Casimir bounds for Mn₇ as a centred wheel with 6 spokes

Sites 1…6 are Mn³⁺ (s = 2); site 7 is Mn²⁺ (s = 5/2). H = Σ J Sᵢ·Sⱼ over 12 bonds (model values, cm⁻¹):
J = 10 on 1–2, 1–6, 1–7, 2–3, 2–7, 3–4, 3–7, 4–5, 4–7, 5–6, 5–7, 6–7
Bound E₀, the lowest of its 93,750 energies, by splitting H into solvable pieces.

Bounds are rounded outwards (lower ones down, upper ones up). Gaps, the slack and its shares come from the printed numbers.

If H is a sum of pieces, E₀ is at least the sum of their lowest eigenvalues. S(A) sums the spins on the sites A, so S(A)² = Σ s(s+1) + 2Σ Sᵢ·Sⱼ. Two such spins of sizes a and b, coupled to c (written a ⊗ b → c), have S(A)·S(B) = [c(c+1) − a(a+1) − b(b+1)]/2. Images are under the 12 symmetries generated by (2 6)(3 5) and (1 2 3 4 5 6).

Minimizing each bond, E₀ ≥ −6×10×2×(2 + 1) − 6×10×2×(5/2 + 1) = −780. That would need S₇·S(1…6) = −6×7 = −42, below its minimum −32.5.

A star is a site with some of its neighbours. A linear program shares the couplings among stars:
  5 S₇·S(1…6) ≥ −5×(5/2)×(12 + 1) = −162.5
  5 S₁·S(2,6,7) ≥ −5×2×(13/2 + 1) = −75; likewise S₂·S(1,3,7), S₃·S(2,4,7), S₄·S(3,5,7), S₅·S(4,6,7) and S₆·S(1,5,7)
Pairs in several pieces get their full J: 2×5 = 10 on 1–2, 1–7 (and pairs equivalent by symmetry). So E₀ ≥ −162.5 − 6×75 = −612.5. No weights do better: ⟨Sᵢ·Sⱼ⟩ = −115/24 on 1–2, 1–6, 2–3, 3–4, 4–5, 5–6; −65/12 on 1–7, 2–7, 3–7, 4–7, 5–7, 6–7 obeys all such inequalities at this energy. But it makes S(1,2,7)² = 20.75 + 2×(−115/24 − 2×65/12) = −10.5, below its minimum 0.75.

Adding triangles:
  2.5 S₁·S(2,6) ≥ −2.5×2×(4 + 1) = −25; likewise S₂·S(1,3), S₃·S(2,4), S₄·S(3,5), S₅·S(4,6) and S₆·S(1,5)
  2.5 S(1,2,7)² ≥ 2.5×(1/2)×(3/2) = 1.875; likewise S(1,6,7)², S(2,3,7)², S(3,4,7)², S(4,5,7)² and S(5,6,7)²
Pairs in several pieces get their full J: 5 + 2×2.5 = 10 on 1–2; 2×5 = 10 on 1–7 (and pairs equivalent by symmetry). Subtract the squares' s(s+1) terms, 30×6 + 15×8.75 = 311.25. So E₀ ≥ −6×25 + 6×1.875 − 311.25 = −450. Bicliques such as S(1,3)·S(2,7) gain nothing.

S(A)², S(B)² and S(A)·S(B) commute, so mixed pieces are solvable too, bonded or not:
  2.75 S₇·S(1…6) + 0.7 S(1…6)² is least at 5/2 ⊗ 4 → 3/2: 2.75×(−12.5) + 0.7×20 = −20.375
  3.85 S₁·S(2,6,7) + 0.85 S(2,6,7)² is least at 2 ⊗ 9/2 → 5/2: 3.85×(−11) + 0.85×24.75 = −21.3125 [6 images]
  −0.7 S₁·S(3,4,5) + 0.225 S(3,4,5)² is least at 2 ⊗ 3 → 5: −0.7×6 + 0.225×12 = −1.5 [6 images]
  −2.15 S₁·S₃ ≥ −2.15×2×2 = −8.6; likewise S₁·S₅, S₂·S₄, S₂·S₆, S₃·S₅ and S₄·S₆
Pairs in several pieces get their full J: 2×3.85 + 1.4 + 2×0.45 = 10 on 1–2; 1.7 + 1.4 + 0.45 − 2×0.7 − 2.15 = 0 on 1–3; 1.4 − 2×0.7 = 0 on 1–4; 3.85 + 2.75 + 2×1.7 = 10 on 1–7 (and pairs equivalent by symmetry). Subtract the squares' s(s+1) terms, 5.1×8.75 + 18.45×6 = 155.325. So E₀ ≥ −20.375 − 6×21.3125 − 6×1.5 − 6×8.6 − 155.325 = −364.175.

Any state's mean energy bounds E₀ from above. A collinear state with 2, 4, 6 down frustrates 1–7, 3–7, 5–7 and gives −3×50 − 6×40 + 3×50 = −240. In a coupled state Sᵢ acts as gᵢS(A) (projection theorem), with g = 1 at first. Joining A to B adds the energy K times the product S(A)·S(B), where K = Σ J gᵢgⱼ over the bonds between them:
  Align S(1,3,5) to 6: g = 1/3.
  Align S(2,4,6) to 6: g = 1/3.
  S(1,3,5) with S(2,4,6), 6 ⊗ 6 → 3: product (12 − 42 − 42)/2 = −36, K = 6×10×(1/3)×(1/3) = 20/3, energy −240; g scales by 1/2 and 1/2.
  S(1…6) with S₇, 3 ⊗ 5/2 → 1/2: product (0.75 − 12 − 8.75)/2 = −10, K = 6×10×(1/6) = 10, energy −100.
So E₀ ≤ −240 − 100 = −340, with S = 1/2.

method | certified E₀ | relative gap to −349.85
12 bonds | ≥ −780.00 | 123%
+ 81 stars | ≥ −612.50 | 75%
+ 6 triangles | ≥ −450.00 | 29%
+ 6 bicliques | ≥ −450.00 | 29%
19 pieces as above | ≥ −364.18 | 4.1%
best mixed pieces found (0.1 s) | ≥ −363.92 | 4.0%
SDP, ⟨O†O⟩ ≥ 0 for O linear in the spins (4 moments, <0.1 s) | ≥ −425.63 | 22%
SDP, O quadratic (34 moments, 0.1 s) | ≥ −351.63 | 0.51%
collinear | ≤ −240.00 | 31%
coupled | ≤ −340.00 | 2.8%
matrix-product state (37 multiplets kept, S = 1/2, 1 s) | ≤ −349.85 | 0

Uncertified ⟨Sᵢ·Sⱼ⟩, averaged over images, in the matrix-product state (coupled state in brackets): −4.16 (−4.00) on 1–2, −1.67 (−1.67) on 1–7. The last split's slack, −349.85 + 364.175 = 14.325, divides among its pieces by how far their means in that state (from unrounded correlations) exceed their minima:
piece | mean | minimum | share with images
3.85 S₁·S(2,6,7) + 0.85 S(2,6,7)² | −20.14 | −21.3125 | 49%
−2.15 S₁·S₃ | −8.05 | −8.6 | 23%
−0.7 S₁·S(3,4,5) + 0.225 S(3,4,5)² | −1.04 | −1.5 | 19%
2.75 S₇·S(1…6) + 0.7 S(1…6)² | −19.1 | −20.375 | 9%